Order of two Bloch levels at N in a body-centred cubic lattice with space group Im3̄m

A particle in the infinite continuum has H = −∇² + V, with

V = −0.6 C₁
C₁ = cos(x + y) + cos(x − y) + cyclic

Lengths are in units of a/2π and energies of (2πħ/a)²/2m, for a cube of side a. Reciprocal vectors G = (h, j, l) have integer entries with h + j + l even, and |G|² = h² + j² + l².

At Bloch vector k = (1/2, 1/2, 0), sector A is even under (x, y, z) → (−y, −x, z), (y, x, z) and (−y, −x, −z). Sector B is even under (y, x, z) and (y, x, −z), and odd under (−y, −x, z). Bound their lowest levels, E_A and E_B, and Δ = E_B − E_A. “+ cyclic” adds the two images, under x → y → z → x, of all the terms before it in its sum.

Bounds are rounded outwards (lower ones down, upper ones up). Percentages and bounds on Δ come from the printed numbers.

Term by term, V ≥ v = −(0.6×6) = −3.6.

Sector A has symmetrized waves of kinetic energy 0.5, 1.5, 2.5, …, of which eight are needed.

function | kinetic energy t | mean square
f₁ = cos(x/2 + y/2) | 0.5 | 1/2
f₂ = cos(x/2 − y/2) cos z | 1.5 | 1/4
f₃ = cos(3x/2 − y/2) + cos(x/2 − 3y/2) | 2.5 | 1
f₄ = cos(3x/2 + y/2) cos z + cos(x/2 + 3y/2) cos z | 3.5 | 1/2
f₅ = cos(3x/2 + 3y/2) | 4.5 | 1/2
f₆ = cos(x/2 + y/2) cos 2z | 4.5 | 1/4
f₇ = cos(3x/2 − 3y/2) cos z | 5.5 | 1/4
f₈ = cos(3x/2 − y/2) cos 2z + cos(x/2 − 3y/2) cos 2z | 6.5 | 1/2

C₁f₁ = (1/2) f₁ + 2 f₂ + (1/2) f₃ + f₄ + (1/2) f₅
Vf₁ = −0.3 f₁ − 1.2 f₂ − 0.3 f₃ − 0.6 f₄ − 0.3 f₅
C₁f₂ = f₁ + (1/2) f₂ + (1/2) f₃ + (1/2) f₄ + f₆ + (1/2) f₇ + (1/2) f₈
Vf₂ = −0.6 f₁ − 0.3 f₂ − 0.3 f₃ − 0.3 f₄ − 0.6 f₆ − 0.3 f₇ − 0.3 f₈

So f₁ has energy θ = 0.5 − 0.3 = 0.2, and squared couplings (after normalization) w₂ = 1.2²/2 = 0.72, w₃ = 0.3²×2 = 0.18, w₄ = 0.6² = 0.36 and w₅ = 0.3² = 0.09. Orthogonal to f₁ and f₂, H ≥ t + v ≥ 2.5 − 3.6 = −1.1. So E = −1.64 is a lower bound if the Schur complement of H − E on f₁ and f₂ is nonnegative. Each other function lowers that by at most the product of its couplings over t + v − E, which leaves 1/2 × [[a, b], [b, c]], with
a = 1.84 − 0.18/0.54 − 0.36/1.54 − 0.09/2.54 ≥ 1.237
c = 1.42 − 0.18/0.54 − 0.09/1.54 − 0.18/2.54 − 0.045/3.54 − 0.09/4.54 ≥ 0.924
|b| = |−0.6 − 0.18/0.54 − 0.18/1.54| ≤ 1.051
As a > 0 and ac ≥ b², E_A ≥ −1.64. From above, f₁ + u f₂ has energy (0.2 − 1.2 u + 0.6 u²)/(1 + 0.5 u²), and u = 0.81 gives E_A ≤ −0.28.

Sector B starts at t = 0.5, 2.5, 3.5, …, of which eleven are needed.

function | t | mean square
g₁ = sin(x/2 + y/2) | 0.5 | 1/2
g₂ = sin(3x/2 − y/2) − sin(x/2 − 3y/2) | 2.5 | 1
g₃ = sin(3x/2 + y/2) cos z + sin(x/2 + 3y/2) cos z | 3.5 | 1/2
g₄ = sin(3x/2 + 3y/2) | 4.5 | 1/2
g₅ = sin(x/2 + y/2) cos 2z | 4.5 | 1/4
g₆ = sin(5x/2 + y/2) + sin(x/2 + 5y/2) | 6.5 | 1
g₇ = sin(3x/2 − y/2) cos 2z − sin(x/2 − 3y/2) cos 2z | 6.5 | 1/2
g₈ = sin(5x/2 − y/2) cos z − sin(x/2 − 5y/2) cos z | 7.5 | 1/2
g₉ = sin(3x/2 + 3y/2) cos 2z | 8.5 | 1/4
g₁₀ = sin(5x/2 + 3y/2) cos z + sin(3x/2 + 5y/2) cos z | 9.5 | 1/2
g₁₁ = sin(5x/2 + y/2) cos 2z + sin(x/2 + 5y/2) cos 2z | 10.5 | 1/2

C₁g₁ = −(1/2) g₁ + (1/2) g₂ + g₃ + (1/2) g₄
Vg₁ = 0.3 g₁ − 0.3 g₂ − 0.6 g₃ − 0.3 g₄
C₁g₃ = g₁ + (1/2) g₂ + (1/2) g₃ + g₄ + g₅ + (1/2) g₆ + (1/2) g₇ + (1/2) g₈ + g₉ + (1/2) g₁₀ + (1/2) g₁₁
Vg₃ = −0.6 g₁ − 0.3 g₂ − 0.3 g₃ − 0.6 g₄ − 0.6 g₅ − 0.3 g₆ − 0.3 g₇ − 0.3 g₈ − 0.6 g₉ − 0.3 g₁₀ − 0.3 g₁₁

Here θ = 0.5 + 0.3 = 0.8, and w₂ = 0.3²×2 = 0.18, w₃ = 0.6² = 0.36 and w₄ = 0.3² = 0.09. Keeping g₁ and g₃, with E = −1.28 below 2.5 − 3.6:
a = 2.08 − 0.18/0.18 − 0.09/2.18 ≥ 1.038
c = 4.48 − 0.18/0.18 − 0.54/2.18 − 0.27/4.18 − 0.09/5.18 − 0.18/6.18 − 0.09/7.18 − 0.09/8.18 ≥ 3.097
|b| = |−0.6 − 0.18/0.18 − 0.18/2.18| ≤ 1.683
As a > 0 and ac ≥ b², E_B ≥ −1.28. From above, g₁ + u g₃ has energy (0.8 − 1.2 u + 3.2 u²)/(1 + u²), and u = 0.24 gives E_B ≤ 0.66.

So far −1 ≤ Δ ≤ 2.3, which leaves the order open. Now let P project on a sector's n functions of least kinetic energy, listed above or not. Ritz's upper bound ignores the rest. Schur's lower bound keeps the couplings to them, but lowers V to −3.6 among them. Aronszajn's lowers W = V + 3.6 ≥ 0 to WP(PWP)⁻¹PW, and also bounds the second level, which Temple's inequality needs.

sector | n | Ritz (upper) | Schur | Aronszajn | Temple | (upper − best lower)/splitting | time
A | 1 | 0.20 | −2.42 | −2.19 | no bound | 198% | 4 ms
A | 3 | −0.45 | −1.21 | −1.05 | −1.53 | 50% | 4 ms
A | 7 | −0.703 | −0.767 | −0.757 | −0.825 | 4.5% | 4 ms
A | 16 | −0.74010 | −0.74087 | −0.74082 | −0.74377 | 0.060% | 4 ms
A | 38 | −0.7407106 | −0.7407120 | −0.7407120 | −0.7407236 | 0.00012% | 7 ms
B | 1 | 0.80 | −1.21 | −1.16 | no bound | 162% | 4 ms
B | 3 | 0.55 | 0.17 | 0.25 | −0.29 | 25% | 4 ms
B | 7 | 0.481 | 0.455 | 0.458 | 0.429 | 1.9% | 4 ms
B | 16 | 0.46635 | 0.46604 | 0.46605 | 0.46481 | 0.025% | 4 ms
B | 37 | 0.46610888 | 0.46610849 | 0.46610850 | 0.46610497 | 3.1×10⁻⁵% | 6 ms

Hence 1.20681910 ≤ Δ ≤ 1.20682088, and A is lower. Among all the levels at this k (uncertified), E_A is band 1 and E_B is band 2.

First-order perturbation theory gives Δ = 0.6. Second order gives 0.2 − 0.72/1 − 0.18/2 − 0.36/3 − 0.09/4 ≈ −0.7525 for A, which is provably too low, by about 0.98% of |Δ|. For B it gives 0.8 − 0.18/2 − 0.36/3 − 0.09/4 ≈ 0.5675, which is provably too high, by about 8.4% of |Δ|.

Against E_A ≈ −0.7407, at n = 7 the Ritz value, −0.7032, is 0.0375 too high and the Schur bound, −0.7669, is 0.0262 too low. The omitted part of the state has mean kinetic energy 7.1 and mean potential −1.1 (uncertified), where the bound assumes −3.6. Giving every omitted function the least of their kinetic energies, 6.5, makes the Schur bound −0.7762, which multiplies its error by 1.4.